Three-index conditions on a few orbitals: 1,2,4-triazine (C₃H₃N₃), (6e, 6o)

The model geometry is planar Cs, with these bond lengths in Å: C1–C2 1.40; C1–N3 1.32; C2–N1 1.32; N1–N2 1.30; C3–N2 1.32; C3–N3 1.33; C1–H1 1.08; C2–H2 1.08; C3–H3 1.08. Angles: N3–C1–C2 120°, N1–C2–C1 121°, C3–N3–C1 115°, H1–C1–C2 123°, H2–C2–C1 123°, H3–C3–N3 117°. H is the Coulomb Hamiltonian of 6 electrons in the 6 natural orbitals of a ¹A′ CASSCF/cc-pVDZ solution, with 18 inner orbitals (18 a′) kept full. This finite model is defined by its integrals in double precision, and its lower bounds say nothing about the continuum.

Orbitals (Cs labels; main atomic weights):
1 (a″): π(C–C, C–N, N–N); N3 2p 20%, C1 2p 18%, N1 2p 17%
2 (a″): π(C–C, C–N); C2 2p 32%, C3 2p 31%, N2 2p 18%
3 (a″): π(N1–N2, C1–N3); N3 2p 30%, N1 2p 29%, N2 2p 22%
4 (a″): π*(N1–N2, C1–N3); N1 2p 32%, N3 2p 24%, C1 2p 20%
5 (a″): π*(C–C, C–N); C3 2p 38%, C2 2p 28%, N2 2p 15%
6 (a″): π*(C–C, C–N, N–N); C1 2p 21%, C2 2p 19%, N3 2p 18%

The determinant Φ with occupations |222000⟩ lies at −278.6628 hartree. E is H's lowest singlet eigenvalue, in millihartree (mEh) from there, and −E will be called the correlation energy. On which orbitals must T1 and T2′ be imposed to mend the DQG lower bound?

Energy bounds are rounded outwards (lower ones down, upper ones up). The gaps and percentages that follow come from the printed numbers.

⟨H⟩ is linear in the one- and two-electron density matrices (the moments), so its minimum under conditions that every state obeys is a lower bound, here certified in interval arithmetic. The minimizing moments are called the optimum. With annihilators a, occupations n = a†a and their total N, ⟨B†B⟩ ≥ 0 for any linear combination B of monomials aa (D), a†a† (Q) or a†a (G). For aaa (T1) or a†aa (T2), the three-electron terms cancel in ⟨B†B + BB†⟩ ≥ 0. T2′ is ⟨B†B + CC†⟩ ≥ 0, where C is of type a†aa and B adds single annihilators to it. The moments are spin-invariant, and obey the sum rules ⟨X(N − 6)⟩ = ⟨XS_z⟩ = 0 for X = 1 or a†a.

Full CI (175 ¹A′ functions) gives a state Ψ with the leading weights |222000⟩ 0.877, |211110⟩ 0.033, |220200⟩ 0.024, |202020⟩ 0.020, |121101⟩ 0.016, |112011⟩ 0.012 and occupations 1.955, 1.899, 1.890, 0.116, 0.099, 0.042. Ψ proves E ≤ −88.516 and is numerically exact, so a lower bound's gap to that is its own slack. DQG gives E ≥ −102.66 in 0.1 s, a gap of 14.144 mEh, or 16% of the correlation energy.

Restricted to k orbitals, T1 and T2′ are matrices with one row for each operator, or k(2k² − k + 1) spin-adapted rows. The DQG optimum, with (uncertified) occupations 1.944, 1.886, 1.881, 0.126, 0.109, 0.054, violates them by over 10⁻⁵ on 1 of the 15 pairs, 18 of the 20 triples and 15 of the 15 quadruples of orbitals. An eigenvalue is the least value of a condition's mean square over B with coefficients of norm 1. Each line below adds the conditions on one of the most violated sets to DQG, or on all sets of a size at once, as separate matrices.
orbitals | rows | lowest eigenvalue | E ≥ | DQG gap closed
{1,6} | 14 | −0.0058 | −102.55 | 0.8%
{2,4,6} | 48 | −0.012 | −101.84 | 5.8%
{1,3,5} | 48 | −0.012 | −101.87 | 5.6%
{3,5,6} | 48 | −0.011 | −101.99 | 4.7%
{1,2,5,6} | 116 | −0.016 | −100.35 | 16%
{1,3,4,6} | 116 | −0.016 | −100.52 | 15%
{1,3,5,6} | 116 | −0.013 | −101.13 | 11%
{1,2,3,5} | 116 | −0.013 | −101.20 | 10%
all pairs | 210 | – | −102.55 | 0.8%
all triples | 960 | – | −100.85 | 13%
all quadruples | 1740 | – | −97.57 | 36%

Now grow the best of those quadruples, 1 [π(C–C, C–N, N–N)], 2 [π(C–C, C–N)], 5 [π*(C–C, C–N)] and 6 [π*(C–C, C–N, N–N)], by adding each time the orbital that exposes the lowest eigenvalue. The DQG optimum violates T1 on the set. Take B₁ = a₅↑a₁↓a₁↑ and B₂ = a₅↑a₂↓a₂↑ (braces are anticommutators).
rounded mean of | Ψ | DQG
{B₁†, B₁} = n₁↑n₁↓n₅↑ + (1−n₁↑)(1−n₁↓)(1−n₅↑) = 1 − n₁↑ − n₁↓ − n₅↑ + n₁↑n₁↓ + n₁↑n₅↑ + n₁↓n₅↑ | 0.0440 | 0.0330
{B₂†, B₂} = n₂↑n₂↓n₅↑ + (1−n₂↑)(1−n₂↓)(1−n₅↑) | 0.0060 | 0.0052
{B₁†, B₂} = [n₅↑ + (1−n₅↑)]a†₁↑a†₁↓a₂↓a₂↑ = a†₁↑a†₁↓a₂↓a₂↑ | 0.0090 | 0.0157
In the last column the cross term's size exceeds the Cauchy–Schwarz limit √(0.0330×0.0052) = 0.0131. For B = B₁ − 2B₂, ⟨B†B + BB†⟩ = 0.0330 + 4×0.0052 − 4×0.0157 = −0.0090, against 0.0320 in Ψ.
The DQG optimum violates T2′ on the set. Take B₁ = a†₆↓a₁↓a₁↑, B₂ = a†₆↓a₂↓a₂↑, B₃ = n₅↑a₆↑ and B₄ = a†₆↓a₅↓a₅↑, with {B₁†, B₃} = {B₂†, B₃} = 0.
rounded mean of | Ψ | DQG
{B₁†, B₁} = n₁↑n₁↓(1−n₆↓) + (1−n₁↑)(1−n₁↓)n₆↓ = n₆↓ + n₁↑n₁↓ − n₁↑n₆↓ − n₁↓n₆↓ | 0.9616 | 0.9637
{B₂†, B₂} = n₂↑n₂↓(1−n₆↓) + (1−n₂↑)(1−n₂↓)n₆↓ | 0.9156 | 0.9260
{B₃†, B₃} = n₅↑n₆↑ + n₅↑(1−n₆↑) | 0.0493 | 0.0543
{B₄†, B₄} = n₅↑n₅↓(1−n₆↓) + (1−n₅↑)(1−n₅↓)n₆↓ | 0.0376 | 0.0259
{B₁†, B₂} = [(1−n₆↓) + n₆↓]a†₁↑a†₁↓a₂↓a₂↑ = a†₁↑a†₁↓a₂↓a₂↑ | 0.0090 | 0.0157
{B₁†, B₄} = [(1−n₆↓) + n₆↓]a†₁↑a†₁↓a₅↓a₅↑ = a†₁↑a†₁↓a₅↓a₅↑ | −0.0363 | −0.0781
{B₂†, B₄} = [(1−n₆↓) + n₆↓]a†₂↑a†₂↓a₅↓a₅↑ = a†₂↑a†₂↓a₅↓a₅↑ | −0.1436 | −0.1396
{B₃†, B₄} = −a†₆↓a₅↓a₅↑a†₅↑a†₆↑a₅↑ = −a†₆↑a†₆↓a₅↓a₅↑ | −0.0073 | −0.0122
For B = B₁ + 2B₂ + 2B₃ + 11B₄, the last column gives ⟨B†B + BB†⟩ = 0.9637 + 4×0.9260 + 4×0.0543 + 121×0.0259 + 4×0.0157 − 22×0.0781 − 44×0.1396 − 44×0.0122 = −0.3158, against 1.9686 in Ψ. With 116 rows on {1,2,5,6} (0.1 s), E ≥ −100.35: 16% of the DQG gap is closed.

Adding orbital 3 or 4 would expose an eigenvalue of −0.011 or −0.010, so 3 [π(N1–N2, C1–N3)] is next. The previous optimum violates T1 on the enlarged set. Take B₁ = a₆↑a₅↓a₅↑, B₂ = a₆↑a₃↓a₃↑ and B₃ = a₆↑a₁↓a₁↑.
rounded mean of | Ψ | optimum
{B₁†, B₁} = n₅↑n₅↓n₆↑ + (1−n₅↑)(1−n₅↓)(1−n₆↑) = 1 − n₅↑ − n₅↓ − n₆↑ + n₅↑n₅↓ + n₅↑n₆↑ + n₅↓n₆↑ | 0.9145 | 0.9119
{B₂†, B₂} = n₃↑n₃↓n₆↑ + (1−n₃↑)(1−n₃↓)(1−n₆↑) | 0.0361 | 0.0302
{B₃†, B₃} = n₁↑n₁↓n₆↑ + (1−n₁↑)(1−n₁↓)(1−n₆↑) | 0.0071 | 0.0094
{B₁†, B₂} = [n₆↑ + (1−n₆↑)]a†₅↑a†₅↓a₃↓a₃↑ = a†₅↑a†₅↓a₃↓a₃↑ | −0.0276 | −0.0269
{B₁†, B₃} = [n₆↑ + (1−n₆↑)]a†₅↑a†₅↓a₁↓a₁↑ = a†₅↑a†₅↓a₁↓a₁↑ | −0.0363 | −0.0676
{B₂†, B₃} = [n₆↑ + (1−n₆↑)]a†₃↑a†₃↓a₁↓a₁↑ = a†₃↑a†₃↓a₁↓a₁↑ | 0.0106 | 0.0146
For B = B₁ − 5B₂ + 13B₃, the last column gives ⟨B†B + BB†⟩ = 0.9119 + 25×0.0302 + 169×0.0094 + 10×0.0269 − 26×0.0676 − 130×0.0146 = −0.1311, against 0.9711 in Ψ.
The previous optimum violates T2′ on the enlarged set. Take B₁ = a†₁↓a₅↑a₃↑ and B₂ = a†₃↓a₅↑a₁↑.
rounded mean of | Ψ | optimum
{B₁†, B₁} = (1−n₁↓)n₃↑n₅↑ + n₁↓(1−n₃↑)(1−n₅↑) = n₁↓ − n₁↓n₃↑ − n₁↓n₅↑ + n₃↑n₅↑ | 0.031 | 0.029
{B₂†, B₂} = n₁↑(1−n₃↓)n₅↑ + (1−n₁↑)n₃↓(1−n₅↑) | 0.010 | 0.000
{B₁†, B₂} = −[n₅↑ + (1−n₅↑)]a†₃↑a†₃↓a₁↓a₁↑ = −a†₃↑a†₃↓a₁↓a₁↑ | −0.011 | −0.015
In the last column B₂ has a mean square of about zero, which by Cauchy–Schwarz leaves no room for such a cross term. For B = B₁ + 2B₂, ⟨B†B + BB†⟩ = 0.029 + 4×0.000 − 4×0.015 = −0.031, against 0.027 in Ψ. With 230 rows on {1,2,3,5,6} (0.4 s), E ≥ −97.05: 40% of the DQG gap is closed.

Orbital 4 [π*(N1–N2, C1–N3)] comes last. The previous optimum violates T1 on the enlarged set. Take B₁ = a₆↓a₄↑a₁↑, B₂ = a₅↓a₄↑a₂↑ and B₃ = a₄↓a₄↑a₃↑.
rounded mean of | Ψ | optimum
{B₁†, B₁} = n₁↑n₄↑n₆↓ + (1−n₁↑)(1−n₄↑)(1−n₆↓) = 1 − n₁↑ − n₄↑ − n₆↓ + n₁↑n₄↑ + n₁↑n₆↓ + n₄↑n₆↓ | 0.0101 | 0.0120
{B₂†, B₂} = n₂↑n₄↑n₅↓ + (1−n₂↑)(1−n₄↑)(1−n₅↓) | 0.0055 | 0.0090
{B₃†, B₃} = n₃↑n₄↑n₄↓ + (1−n₃↑)(1−n₄↑)(1−n₄↓) | 0.0076 | 0.0043
{B₁†, B₂} = [n₄↑ + (1−n₄↑)]a†₁↑a†₆↓a₅↓a₂↑ = a†₁↑a†₆↓a₅↓a₂↑ | 0.0033 | 0.0057
{B₁†, B₃} = [n₄↑ + (1−n₄↑)]a†₁↑a†₆↓a₄↓a₃↑ = a†₁↑a†₆↓a₄↓a₃↑ | −0.0048 | −0.0066
{B₂†, B₃} = [n₄↑ + (1−n₄↑)]a†₂↑a†₅↓a₄↓a₃↑ = a†₂↑a†₅↓a₄↓a₃↑ | 0.0021 | 0.0063
For B = B₁ − B₂ + B₃, the last column gives ⟨B†B + BB†⟩ = 0.0120 + 0.0090 + 0.0043 − 2×0.0057 − 2×0.0066 − 2×0.0063 = −0.0119, against 0.0028 in Ψ.
The previous optimum violates T2′ on the enlarged set. Take B₁ = a†₄↓a₄↑a₃↑, B₂ = a†₄↓a₆↑a₁↑ and B₃ = a†₄↓a₅↑a₂↑.
rounded mean of | Ψ | optimum
{B₁†, B₁} = n₃↑n₄↑(1−n₄↓) + (1−n₃↑)(1−n₄↑)n₄↓ = n₄↓ + n₃↑n₄↑ − n₃↑n₄↓ − n₄↑n₄↓ | 0.0317 | 0.0318
{B₂†, B₂} = n₁↑(1−n₄↓)n₆↑ + (1−n₁↑)n₄↓(1−n₆↑) | 0.0099 | 0.0111
{B₃†, B₃} = n₂↑(1−n₄↓)n₅↑ + (1−n₂↑)n₄↓(1−n₅↑) | 0.0092 | 0.0089
{B₁†, B₂} = [(1−n₄↓) + n₄↓]a†₃↑a†₄↑a₆↑a₁↑ = a†₃↑a†₄↑a₆↑a₁↑ | −0.0063 | −0.0061
{B₁†, B₃} = [(1−n₄↓) + n₄↓]a†₃↑a†₄↑a₅↑a₂↑ = a†₃↑a†₄↑a₅↑a₂↑ | 0.0077 | 0.0120
{B₂†, B₃} = [(1−n₄↓) + n₄↓]a†₁↑a†₆↑a₅↑a₂↑ = a†₁↑a†₆↑a₅↑a₂↑ | 0.0045 | 0.0074
For B = B₁ + 2B₂ − 2B₃, the last column gives ⟨B†B + BB†⟩ = 0.0318 + 4×0.0111 + 4×0.0089 − 4×0.0061 − 4×0.0120 − 8×0.0074 = −0.0198, against 0.0161 in Ψ. With 402 rows on {1,2,3,4,5,6} (0.9 s), E ≥ −89.092: 96% of the DQG gap is closed, and 0.576 mEh (0.65% of the correlation energy) is left.

Leaving one orbital out loses part of the full gain, from DQG to T1 and T2′ on all orbitals:
orbital | occupation in Ψ | E ≥ | share of the full gain lost
1 [π(C–C, C–N, N–N)] | 1.955 | −97.85 | 65%
2 [π(C–C, C–N)] | 1.899 | −97.31 | 61%
3 [π(N1–N2, C1–N3)] | 1.890 | −97.08 | 59%
4 [π*(N1–N2, C1–N3)] | 0.116 | −97.05 | 59%
5 [π*(C–C, C–N)] | 0.099 | −97.22 | 60%
6 [π*(C–C, C–N, N–N)] | 0.042 | −98.03 | 66%